Ground-space overlaps and the gap of a 4-state chain with a matrix-product ground state

On an infinite chain with the states |0⟩, |1⟩, |2⟩, |3⟩, Ω has amplitudes ⋯A(s₁)A(s₂)⋯, where
A(0) = [[1,1], [1,1]]
A(1) = [[0,1], [1,2]]
A(2) = [[0,0], [1,1]]
A(3) = [[1,1], [1,0]]
In H = Σhᵢ, each h projects 2 adjacent sites on the kernel of their density matrix in Ω. Bound the bulk gap Δ.

All bounds are rounded outwards (lower ones down, upper ones up). Percentages come from the printed bounds.

The entries of A(s₁)A(s₂) give the 2-site states that occur in Ω:
(1,1): 2|00⟩ + |01⟩ + |02⟩ + 2|03⟩ + |10⟩ + |11⟩ + |12⟩ + |13⟩ + 2|30⟩ + |31⟩ + |32⟩ + 2|33⟩
(1,2): 2|00⟩ + 3|01⟩ + |02⟩ + |03⟩ + |10⟩ + 2|11⟩ + |12⟩ + 2|30⟩ + 3|31⟩ + |32⟩ + |33⟩
(2,1): 2|00⟩ + |01⟩ + |02⟩ + 2|03⟩ + 3|10⟩ + 2|11⟩ + 2|12⟩ + 3|13⟩ + 2|20⟩ + |21⟩ + |22⟩ + 2|23⟩ + |30⟩ + |33⟩
(2,2): 2|00⟩ + 3|01⟩ + |02⟩ + |03⟩ + 3|10⟩ + 5|11⟩ + 2|12⟩ + |13⟩ + 2|20⟩ + 3|21⟩ + |22⟩ + |23⟩ + |30⟩ + |31⟩ + |33⟩
They span 4 of 16 dimensions. Products of length 1 span all 2×2 matrices and 2 sites have exactly 4 zero-energy states. So on any longer stretch those differ only by their end indices, and Ω is the infinite chain's only one.

Lower bounds. Let εₘ be the least nonzero level of m consecutive terms with open ends. Terms more than 1 apart commute, so their products are ≥ 0, and ‖h‖ ≤ 1. Squaring the block and adding its translates, as Knabe did, then gives Δ ≥ (mεₘ − 1)/(m − 1), which no length below makes positive. Gosset and Mozgunov's weights j(m + 1 − j) on the terms give (25/21)(ε₄ − 1/5) at m = 4. A semidefinite program also finds a γ for which H² − γH splits into positive m-term pieces and positive distant products, so Δ ≥ γ.
m | largest matrix | εₘ ≥ | Gosset–Mozgunov | unknowns in the program | γ | seconds
2 | 64 | 0.3028 | none | 78 | 0.218345 | 0.05
3 | 256 | 0.2618 | none | – | not run | 0.03
4 | 1024 | 0.2443 | 0.0527 | – | not run | 1

The transfer map E(X) = ΣA(s)XA(s)ᵀ is [[2,2,2,3], [2,1,3,3], [2,3,1,3], [4,4,4,6]] on X₁₁,X₁₂,X₂₁,X₂₂. From (x + 2)x²(x − 12) = 0 its top eigenvalue is λ = 12, with left eigenvector L = [[2,2], [2,3]] and right R = [[1,1], [1,2]]. The next in modulus is −2, so the correlation length is 0.558.

Inner products of n-site ground states are entries of Eⁿ:
E²: [[24,24,24,36], [24,26,22,36], [24,22,26,36], [48,48,48,72]]
E³: [[288,288,288,432], [288,284,292,432], [288,292,284,432], [576,576,576,864]]
E⁴: [[3456,3456,3456,5184], [3456,3464,3448,5184], [3456,3448,3464,5184], [6912,6912,6912,10368]]
They fix δ = ‖G_XY G_YZ − G_XYZ‖, where G projects on the zero-energy states of adjacent stretches X, Y, Z. Following Fannes, Nachtergaele and Werner, cover the chain by blocks XY of m terms, s = |X| = |Z| sites apart. Each is at least εₘ(1 − G), and those projectors add up to an operator with gap at least 1 − 2δ. Averaging over the s placements gives Δ ≥ (s/m)εₘ(1 − 2δ):
2+1+2 sites: δ ≤ 0.707, no bound
2+2+2 sites: δ ≤ 0.118, Δ ≥ (2/3)·0.2618·0.764 ≥ 0.133
3+2+3 sites: δ ≤ 0.118, Δ ≥ (3/4)·0.2443·0.764 ≥ 0.139
Nachtergaele's martingale method instead sorts an excitation by the leftmost site Z at which it leaves the ground space. If YZ has n sites and m terms, X is infinite and δ√n < 1, then Δ ≥ εₘ(1 − δ√n)²/m:
∞+2+1 sites: δ ≤ 0.117, δ√3 ≤ 0.203, Δ ≥ 0.3028·0.797²/2 ≥ 0.0961
∞+3+1 sites: δ ≤ 0.0194, δ√4 ≤ 0.039, Δ ≥ 0.2618·0.961²/3 ≥ 0.0805
∞+4+1 sites: δ ≤ 0.00323, δ√5 ≤ 0.008, Δ ≥ 0.2443·0.992²/4 ≥ 0.0601

One site has density matrix [[45,52,25,30], [52,63,30,33], [25,30,15,16], [30,33,16,21]]/144. A single mode Σₓe^(ikx)(Oₓ − ⟨O⟩)Ω is orthogonal to Ω, so Δ is at most its energy f/S, where f and S are the Fourier sums over all x of ⟨O₀†HOₓ⟩ and of the connected Cₓ = ⟨O₀†Oₓ⟩. The 9 best distinct bounds from the |s⟩⟨t|, with k the best multiple of π/2 or π/3 for each O:
O | ⟨O⟩ | C₀, C₁, C₂ | f | k | S | Δ ≤
|1⟩⟨0| | 13/36 | 59/324, −49/5184, 5/2304 | 599/3408 + 0.009055 cos k | π | 0.2062 | 0.809
|1⟩⟨1| | 7/16 | 63/256, 55/2304, 0 | 281/1136 + 0.0248 cos k | 0 | 677/2304 | 0.927
|1⟩⟨2| | 5/24 | 35/576, 13/1728, −5/6912 | 13/213 + 0.01564 cos k | 2π/3 | 0.05422 | 0.982
|1⟩⟨3| | 11/48 | 215/2304, −37/2304, 7/1728 | 49/568 + (5/10224) cos k | π | 173/1280 | 0.635
|2⟩⟨3| | 1/9 | 173/1296, −11/2592, 5/6912 | 243/1136 + 0.00707 cos k | π | 745/5184 | 1.44
|3⟩⟨0| | 5/24 | 155/576, 1/108, 5/6912 | 437/1704 + 0.0189 cos k | π | 109/432 | 0.942
|3⟩⟨1| | 11/48 | 887/2304, −37/2304, 7/1728 | 203/568 + 0.0165 cos k | π | 0.427 | 0.799
|3⟩⟨2| | 1/9 | 119/1296, −11/2592, 5/6912 | 293/3408 + 0.00231 cos k | π | 529/5184 | 0.820
|3⟩⟨3| | 7/48 | 287/2304, 35/2304, 0 | 141/1136 + 0.0137 cos k | 0 | 119/768 | 0.890
Optimizing a plane wave of one tensor that replaces the A's on 1, 2, 3, 4 sites (12, 48, 192, 768 parameters, 4 s) gives Δ ≤ 0.218346, 0.218346, 0.218346, 0.218346 at k = π.

So 0.218345 ≤ Δ ≤ 0.218346, a width of under 0.001% of the upper bound. Overlapping blocks reach 64% of the upper bound, and the martingale method 44%.